Ground-state positivity for a compass model on a graph of six sites and eight bonds

Each site has a spin ½ with Pauli matrices X, Y, Z, and a string is a product of these. Without a trial state, bound ⟨O⟩ from below in every ground state, for
  (a) H = 2Y₁Y₂ + 2Z₂Z₃ + X₂X₄ + 2X₂X₅ + Y₃Y₅ + 2X₃X₆ + 2Z₄Z₅ + Y₄Y₆
    O = −X₃X₆
  (b) H = −4Z₁Z₂ − 4X₂X₃ − 4Y₂Y₄ − Y₂Y₅ − X₃X₅ − 2Z₃Z₆ − 2Z₄Z₅ − 4X₄X₆
    O = X₄X₆

Lower bounds are rounded down. Percentages come from the rounded numbers as printed.

(a) No operator A can lower a ground state's energy E₀, so ⟨A†[H, A]⟩ = ⟨A†(H − E₀)A⟩ ≥ 0. Write Re for the Hermitian part. Squares have nonnegative means in any state. Take
  A₁ = 2Y₆ − iX₃Z₆
    [H, A₁] = 4Z₂Y₃Z₆ − 2Z₃Y₅Z₆ + 8iX₃Z₆ − 4Y₆ + 2X₃Y₄X₆
    Re(A₁†[H, A₁]) = −16 − 4Z₂Z₃ − 2Y₃Y₅ − 20X₃X₆ − 2Y₄Y₆
  A₂ = 2 + 5X₃X₆ − 4iZ₂Y₃X₆ + 2iZ₃Y₅X₆
    A₂†A₂ = 49 + 20X₃X₆ + 40Z₂Z₃ + 20Y₃Y₅
Let W = 10Re(A₁†[H, A₁]) + A₂†A₂, and compare it with O term by term:
operator | coefficient in W | in 180·O
X₃X₆ | 10·(−20) + 20 = −180 | −180
Z₂Z₃ | 10·(−4) + 40 = 0 | 0
Y₃Y₅ | 10·(−2) + 20 = 0 | 0
Y₄Y₆ | 10·(−2) = −20 | 0
1 | 10·(−16) + 49 = −111 | 0
So 180·O = W + 111 + 20Y₄Y₆. As ⟨W⟩ ≥ 0 and no string's mean exceeds 1 in size, ⟨O⟩ ≥ (111 − 20)/180 = 91/180 ≥ 0.5055.

Numerically (uncertified) the least mean is 0.850, of which the bound proves 59%.

(b) Take
  A₁ = 2Z₆ − iX₄Y₆
    [H, A₁] = 8Y₂Z₄Y₆ + 4Z₃X₄X₆ − 4Y₄Z₅Y₆ + 16iX₄Y₆ − 8Z₆
    Re(A₁†[H, A₁]) = −32 + 8Y₂Y₄ + 4Z₃Z₆ + 4Z₄Z₅ + 40X₄X₆
  A₂ = 3 − 6X₄X₆ − 2Y₂Y₄ + 3Z₃Z₆ − Z₄Z₅ + 2iY₂Z₄X₆ − 3iZ₃X₄Y₆ − iY₄Z₅X₆
    A₂†A₂ = 73 − 44X₄X₆ − 36Y₂Y₄ − 18Z₃Z₆ − 18Z₄Z₅
Let W = 32Re(A₁†[H, A₁]) + 7A₂†A₂:
operator | in W | in 972·O
X₄X₆ | 32·40 + 7·(−44) = 972 | 972
Y₂Y₄ | 32·8 + 7·(−36) = 4 | 0
Z₃Z₆ | 32·4 + 7·(−18) = 2 | 0
Z₄Z₅ | 32·4 + 7·(−18) = 2 | 0
1 | 32·(−32) + 7·73 = −513 | 0
So 972·O = W + 513 − 4Y₂Y₄ − 2Z₃Z₆ − 2Z₄Z₅. Thus ⟨O⟩ ≥ (513 − 4 − 2 − 2)/972 = 505/972 ≥ 0.5195.

Numerically the least mean is 0.719, of which the bound proves 72%.